Barta bounds for the 8iφ level of ClC²²⁺ at R = 0.6

An electron in ℝ³ has H = −½Δ − 17/r_A − 6/r_B in atomic units, with A and B fixed 0.6 apart. With ξ = (r_A+r_B)/0.6 and η = (r_B−r_A)/0.6, 8iφ is ρ³e^(3iφ)f(ξ)g(η), in cylindrical ρ and φ, where f has one node and g has 3 nodes. We enclose its energy E without any integral.

Bounds are rounded outwards (lower ones down, upper ones up). Gaps come from the printed bounds.

For E = −(50/9)p², 2r_Ar_B(H−E) acts on fg as the sum of
X = −(ξ²−1)∂² − 8ξ∂ + p²(ξ²−1) − 13.8ξ and Y = −(1−η²)∂² + 8η∂ + p²(1−η²) − 6.6η.
X's second eigenvalue α and Y's fourth β grow with p and cancel at 8iφ, so α + β ≥ 0 at some p proves E ≥ −(50/9)p². Barta's inequality, applied between the nodes, keeps them within the ranges of Xf/f and Yg/g for trial functions with the right numbers of nodes. These ratios have poles unless Xf and Yg vanish at the nodes.

From below, take p = 0.867, t = (ξ−1)/(ξ+1) in [0,1), and f = (ξ+1)^(3.959) e^(−0.867ξ)h(t). Then Xf/f has the term (1.734×7.959 − 13.8)ξ ≥ 0.000906, and the rest is −22.7009 − 27.5507t − [t(1−t)²h″ + (4 + 2.45t − 9.918t²)h′]/h. Put h = (t−0.7791)exp(∫v dt) with v ≈ 1.4651, which makes Xf vanish at 0.7791. That makes the rest
−23.4272 − 19.7912t + 15.8937t² − 2.1465t³,
whose turning and end values are −23.4272 at t = 0, −30.2400 at 0.73 and −29.4712 at 1. Adding the ξ term's 0.000906, α ≥ −30.240.
Put g = (η+0.463)(η−0.079)(η−0.577)exp(∫v dη) with v ≈ 0.4778 + 0.0439η − 0.0384η², which makes Yg vanish at −0.463, 0.079 and 0.577. Then Yg/g = 0.7517 − 6.6η − 0.7517η² − (1−η²)(0.2722 − 0.0348η − 0.0347η² − 0.0034η³ + 0.0015η⁴) + 8η(0.4778 + 0.0439η − 0.0384η²) − (−29.9772 − 3.0713η − 0.2486η² + 0.2302η³), the last bracket coming from differentiating the factor (η+0.463)(η−0.079)(η−0.577). That is
30.4568 + 0.3282η + 0.1551η² − 0.5685η³ − 0.0362η⁴ − 0.0034η⁵ + 0.0015η⁶,
whose turning and end values are 30.8208 at η = −1, 30.3846 at −0.36, 30.5867 at 0.52 and 30.3335 at 1. So β ≥ 30.333, α + β ≥ 0.093, and E ≥ −(50/9)(0.867)² ≥ −4.177. Here and below, coefficients are shown rounded, but each step and value uses the exact ones.

From above, take p = 0.81, and f = (ξ+1)^(4.51) e^(−0.81ξ)h(t). Then Xf/f has the term (1.62×8.51 − 13.8)ξ ≤ −0.0138, and the rest is −25.346 − 33.870t − [t(1−t)²h″ + (4 + 3.78t − 11.02t²)h′]/h. Put h = (t−0.81)exp(∫v dt) with v ≈ 2.880, which makes Xf vanish at 0.81. That makes the rest
−31.928 − 35.176t + 42.564t² − 8.294t³,
whose turning and end values are −31.928 at t = 0, −39.922 at 0.48 and −32.833 at 1. Adding the ξ term's −0.0138, α ≤ −31.94.
Put g = (η+0.46)(η−0.08)(η−0.58)exp(∫v dη) with v ≈ 0.466 + 0.036η + 0.140η², which makes Yg vanish at −0.46, 0.08 and 0.58. Then Yg/g = 0.656 − 6.6η − 0.656η² − (1−η²)(0.254 + 0.314η + 0.132η² + 0.010η³ + 0.020η⁴) + 8η(0.466 + 0.036η + 0.140η²) − (−29.982 − 2.126η − 0.272η² − 0.842η³)
= 30.384 − 1.056η + 0.026η² + 2.269η³ + 0.113η⁴ + 0.010η⁵ + 0.020η⁶,
whose turning and end values are 29.320 at η = −1, 30.669 at −0.40, 30.114 at 0.38 and 31.765 at 1. So β ≤ 31.77, α + β ≤ −0.17, and E ≤ −(50/9)(0.81)² ≤ −3.64.

At p = 0.867, α's floor −30.240 becomes −35.98 with the node 0.7791 at 0.7691 and −36.09 with the node 0.7791 at 0.7891. At p = 0.867, β's floor 30.333 becomes 24.79 with the node −0.463 at −0.513, 7.67 with the node −0.463 at −0.413, 10.66 with the node 0.079 at 0.029, 14.26 with the node 0.079 at 0.129, 3.75 with the node 0.577 at 0.527 and 20.41 with the node 0.577 at 0.627. Without (ξ+1)^(3.959), Xf/f would fall like −6.864ξ and give no bound.

Tuning p, the nodes and the polynomials in the two exponents, of the listed degrees in t and η, gives these bounds on E. It starts from a fit to the finite-difference results below. The slack is how far the floors lie under α and β at the true p.
degrees | lower | upper | gap/(−E) | slack under α, β | time
1, 3 | −4.16 | −3.80 | 8.7% | 0.1, 0.0001 | 0.1 s
1, 4 | −4.16 | −3.80 | 8.7% | 0.1, 5×10⁻⁶ | 0.2 s
2, 5 | −4.147 | −4.132 | 0.36% | 0.02, <10⁻⁶ | 0.1 s
2, 6 | −4.147 | −4.132 | 0.36% | 0.02, <10⁻⁶ | 0.1 s
3, 7 | −4.1448 | −4.1425 | 0.055% | 0.001, <10⁻⁶ | 0.2 s
4, 9 | −4.14466 | −4.14454 | 0.0029% | 0.0002, <10⁻⁶ | 0.4 s
5, 11 | −4.144644 | −4.144616 | 0.00068% | 2×10⁻⁵, <10⁻⁶ | 1.3 s

Finite differences, uncertified, give E ≈ −4.14464 and α = −β ≈ −30.50, with f vanishing at t ≈ 0.781 and g vanishing at η ≈ −0.463, 0.079 and 0.577.